Eight spin-polarized fermions on Haldane's sphere at 2l = 22 with Gaussian repulsion in the n = 1 level

N = 8 spin-polarized fermions share the 23 orbitals of one Landau level on a sphere, a finite shell with l = 11. That is the value 2l = (5/2) N + 2 of the conjugate Read–Rezayi ν = 2/5 state. With n_m the number of pairs of angular momentum 2l − m (m odd), and Haldane's pseudopotentials V_m as coefficients,
H = 0.14 n₁ + 0.074 n₃ + 0.024 n₅ + 0.006 n₇ + 0.001 n₉.
These are the rounded values for exp(−r²/2) in the n = 1 Landau level, with r the chord in magnetic lengths ℓ and radius √10. There is no neutralizing background. Bound the ground-state energy E.

Bounds are rounded outwards (lower ones down, upper ones up), and the certificate's constant down. Gaps come from the printed numbers.

The 11 numbers n_m ≥ 0 sum to 28. Spread evenly over the pair states they give 1.102, the mean energy of all 490,314 states. The occupations 11000000001111100000001 of the L_z orbitals give E ≤ 0.769. An unrestricted determinant (0.2 s) gives E ≤ 0.733. The best vector in 12,346 occupation states (0.7 s) gives E ≤ 0.662. Gaps to the best upper bound are given as shares of the 0.440 gained below that mean.

Minimizing ⟨H⟩ over mean n_m, under conditions that every state obeys, bounds E from below. The rank-k density multipole has the square G_k = 8 + 2 Σ R_k(m) n_m ≥ 0, where the 6j symbol in R_k(m) = 23(−1)^m{11 11 22−m; 11 11 k} makes it a polynomial in x = (22 − m)(23 − m)/264 − 1: R₁ = x, R₂ = (264 x² + x − 88)/175.
With G₁ alone, the minimum 0.134 has n₇ = 620/29 and n₉ = 192/29, where R₁ ≈ −0.091, −0.311 and G₁ = 0. Dually, with rounded multipliers, every V_m ≥ 0.0080 + 0.0228 R₁, and Σ R_k n_m ≥ −4, so E ≥ 28·0.0080 − 4·0.0228 ≥ 0.132.
With G₁ and G₂ alone, the minimum 0.435 has n₅ ≈ 16.99, n₇ ≈ 4.69 and n₂₁ ≈ 6.32, where R₂ ≈ −0.464, −0.491, 0.977 and G₁ = G₂ = 0. Dually, again with rounded multipliers, every V_m ≥ 0.0306 + 0.0679 R₁ + 0.0376 R₂, so E ≥ 28·0.0306 − 4·0.1055 ≥ 0.434.
With G₁, …, G₃ alone, the minimum 0.545 has n₁ ≈ 1.81, n₅ ≈ 9.78, n₇ ≈ 9.60 and n₁₇ ≈ 6.81, where R₃ ≈ −0.054, −0.241, 0.127, −0.406 and G₁ = G₂ = G₃ = 0.
With G₁, …, G₆ alone, the minimum 0.547 has n₁ ≈ 1.81, n₅ ≈ 10.00, n₇ ≈ 9.11, n₁₅ ≈ 4.46 and n₂₁ ≈ 2.62, where R₆ ≈ −0.443, −0.107, −0.295, −0.369, 0.841 and G₁ = G₂ = G₃ = G₆ = 0.
Each row gives the bound, and the multipole that its minimum violates most, both from unrounded n_m.
conditions | E ≥ | gap | worst multipole | time
G_k, k ≤ 1 | 0.134 | 120% | G₂ = −18 | <1 ms
G_k, k ≤ 2 | 0.435 | 52% | G₇ = −11 | <1 ms
G_k, k ≤ 3 | 0.545 | 27% | G₆ = −5.9 | 1 ms
G_k, k ≤ 4 | 0.545 | 27% | G₆ = −5.9 | 1 ms
G_k, k ≤ 5 | 0.545 | 27% | G₆ = −5.9 | 2 ms
G_k, k ≤ 6 | 0.547 | 26% | G₁₄ = −1.4 | 2 ms
G_k, k ≤ 8 | 0.547 | 26% | G₁₄ = −1.4 | 2 ms
G_k, k ≤ 10 | 0.547 | 26% | G₁₄ = −1.4 | 4 ms
G_k, k ≤ 12 | 0.547 | 26% | G₁₄ = −1.4 | 5 ms
G_k, k ≤ 16 | 0.547 | 26% | all ≥ 0 | 10 ms
Onsager's choice, subtracting the potential's own multipole expansion, gives 0.464 (gap 45%).

A rounded certificate for the full linear program subtracts
0.0474 G₁ + 0.0345 G₂ + 0.0106 G₃ + 0.0004 G₆ + 0.0002 G₁₄ + 0.0002 G₁₅
from H, leaving the constant −0.74640 and pair energies ≥ 0.04610. So E ≥ 28·0.04610 − 0.74640 ≥ 0.544. The best trial state's excess of 0.118 over that sits, by unrounded values, in n₃ (39%), G₃ (30%) and G₂ (22%), with the other 9% in smaller terms. The unrounded certificate, which isn't printed, proves the stronger 0.547.

For cubic O, O†O + OO† has no three-body part, so it constrains the n_m too. Its positivity for O = a†a†a† (T1: 29 blocks up to 4×4, 60 ms) leaves the bound as it is. Adding O = a†a†a (T2: 33 blocks up to 11×11, 0.2 s) gives 0.616 (gap 10%). In all, 0.616 ≤ E ≤ 0.662, with the lower bound from the run with T2, whose own certificate isn't printed.

The mean n_m for m ≤ 19 at each optimum, and the structure factor from all the unrounded n_m (uncertified):
m | x | spread evenly | linear program | + T1, T2 | best trial
1 | 0.75 | 4.76 | 1.74 | 2.00 | 1.08
3 | 0.44 | 4.32 | 0 | 1.21 | 4.51
5 | 0.16 | 3.87 | 10.55 | 8.82 | 6.13
7 | −0.09 | 3.43 | 8.38 | 5.36 | 4.53
9 | −0.31 | 2.99 | 0 | 3.13 | 3.12
11 | −0.50 | 2.55 | 0 | 1.53 | 2.24
13 | −0.66 | 2.10 | 0.75 | 0.79 | 1.72
15 | −0.79 | 1.66 | 3.42 | 1.01 | 1.54
17 | −0.89 | 1.22 | 0.89 | 1.59 | 1.46
19 | −0.95 | 0.77 | 0 | 1.66 | 1.15
G_k/8 for k = 1, …, 12, linear program: 0, 0, 0, 2.55, 1.24, 0, 0.02, 1.72, 0.80, 1.64, 0.61, 1.14.
+ T1, T2: 0.00, 0.09, 0.31, 2.13, 0.82, 0.54, 0.46, 0.86, 1.23, 1.22, 0.95, 0.63.
Best trial: 0.00, 0.09, 0.42, 1.42, 1.13, 0.99, 0.90, 0.88, 0.89, 0.81, 0.71, 0.60.

Adding ⟨H⟩ ≤ 0.662 and extremizing each quantity proves that every ground state has ⟨n₁⟩ ≤ 3.17, ⟨n₃⟩ ≤ 7.26, 5.77 ≤ ⟨G₄⟩ ≤ 19.37 and G₁ ≤ 0.945. As L(L + 1) = 132 G₁, its angular momentum is L ≤ 10, out of a possible 60.